Is there a gap in a qutrit chain with the moves 01 ↔ 10, 11 ↔ 22 and 20 ↔ 21?

Each site of an infinite chain has the states |0⟩, |1⟩, |2⟩, and H = Σhᵢ, where hᵢ acts on 2 consecutive sites as 3P₁ + 3P₂ + 2P₃ + P₄, with orthogonal projectors on
P₁: 2|01⟩ − |10⟩
P₂: |11⟩ − 2|22⟩
P₃: 2|20⟩ − |21⟩
P₄: the span of |02⟩, |12⟩
Bound Δ, the infimum of the positive spectrum over all finite defects and domain walls between zero-energy states.

All bounds are rounded outwards (lower ones down, upper ones up). The percentage width comes from the printed bounds, as does the percentage after “at least”, which is rounded down.

Up to period 3, the repeating pattern on which no term acts is 0.

Upper bounds. H maps a finite defect in such patterns only to other shapes and positions of it, and any positive level among these is at least Δ (z is the Bloch phase per step, tried at ±1). A search of hundreds of defects for low levels gave this example:
- …000 1 000… only hops, in steps of 1. On it 5H = 15 − 6z − 6z⁻¹. At z = 1 this is 3/5.

On 3 sites, h₁+h₂ splits the strings on which it acts into connected classes:
001 010 100: [[12,−6,0], [−6,15,−6], [0,−6,3]]/5, eigenvalues 0, 9/5, 21/5
002: 1
011 022 101 110 111 122 220 221: [[15,−6,−6,0,0,0,0,0], [−6,17,0,0,0,0,0,0], [−6,0,15,−6,0,0,0,0], [0,0,−6,6,0,0,−6,0], [0,0,0,0,6,−6,0,−6], [0,0,0,0,−6,17,0,0], [0,0,0,−6,0,0,20,−4], [0,0,0,0,−6,0,−4,14]]/5, eigenvalues 0.0824, 0.253, 1.64, 2.78, …
012 102: [[17,−6], [−6,8]]/5, eigenvalues 1, 4
020 021 (and 2 more with this spectrum): [[13,−4], [−4,7]]/5, eigenvalues 1, 3
112 200 201 210 211 222: [[8,0,0,0,0,−6], [0,8,0,−4,0,0], [0,0,20,−6,−4,0], [0,−4,−6,5,0,0], [0,0,−4,0,5,−6], [−6,0,0,0,−6,24]]/5, eigenvalues 0.0654, 0.494, 1.36, 2.01, …

A short certificate, checked exactly, is M = 0.05{h₁,h₂} + 0.4{h₂,h₃} + 0.55{h₃,h₄} + 0.55{h₁,h₃} + 0.45{h₂,h₄} + {h₁,h₄} + ΣᵢΣ_P aᵢ(P) g(P) Pᵢ ≥ 0, where h = Σg(P) P:
projector | g | a₁, a₂, a₃, a₄ | g − Σa
P₁ | 3 | 0.04, 0.4, 1.4, 0.73 | 0.43
P₂ | 3 | 0.12, 0.8, 1.2, 0.45 | 0.43
P₃ | 2 | 0.05, 0.8, 0, 0.72 | 0.43
P₄ | 1 | 0.28, 0.22, 0.06, 0.01 | 0.43
The anticommutators have total weight 1 at each distance up to 3, as in H², and farther terms commute and have products ≥ 0. So the translates of M add up to at most H² − 0.43H, and Δ ≥ 0.43.

Lower bounds. Let εₘ be the least nonzero level of m consecutive terms with open ends. Terms more than 1 apart commute, so their products are ≥ 0, and ‖h‖ ≤ 3. Squaring the block and adding its translates, as Knabe did, then gives Δ ≥ (mεₘ − 3)/(m − 1), which no length below makes positive. More flexibly, a semidefinite program makes Σᵢⱼhᵢhⱼ/(m − |i − j|) − γΣhᵢ/m + Y⊗1 − 1⊗Y ≥ 0 on the block, where Y acts on the excited states of m − 1 terms, within each class of strings that they connect. Over all translates Y cancels and only distant products are missing, so H² ≥ γH and Δ ≥ γ.
m | largest matrix | εₘ ≥ | in the class of | unknowns in Y | γ | seconds
2 | 8 | 0.0653 | 112 | 5 | fails (≈ −2.3) | 0.03
3 | 28 | 0.0854 | 1120 | 73 | 0.564 | 0.1
4 | 80 | 0.0883 | 00112 | 689 | 0.599999 | 0.4
5 | 238 | 0.0886 | 001120 | – | not run | 0.09

What mattered at m = 4. Each version of that inequality is limited by a worst block state (uncertified), whose products at distance 0, 1, … add up to about the best γ, in units of its energy. With Y = 0 it has 40, 50, 9, 1% of its energy on successive terms, whereas Y forces equal shares.
version | % of its energy in the leading parts of h | products by distance | γ
Y = 0 | P₂: 38, P₃: 37, P₁: 22, P₄: 3 | 2.568, −3.559, 0.433, 0.009 | none
no products beyond distance 1 | P₄: 46, P₂: 27, P₃: 18, P₁: 9 | 1.9021, −1.8123 | 0.0898
full | P₁: 100 | 3.000, −2.400, ≈0, ≈0 | 0.599999

So 0.599999 ≤ Δ ≤ 3/5, a width of under 0.001% of the upper bound. The level ε₅ ≤ 0.0887, with 37, 49, 12, 2, <1% of its energy on successive terms, lies at least 85% below Δ: the ends put it inside the bulk gap.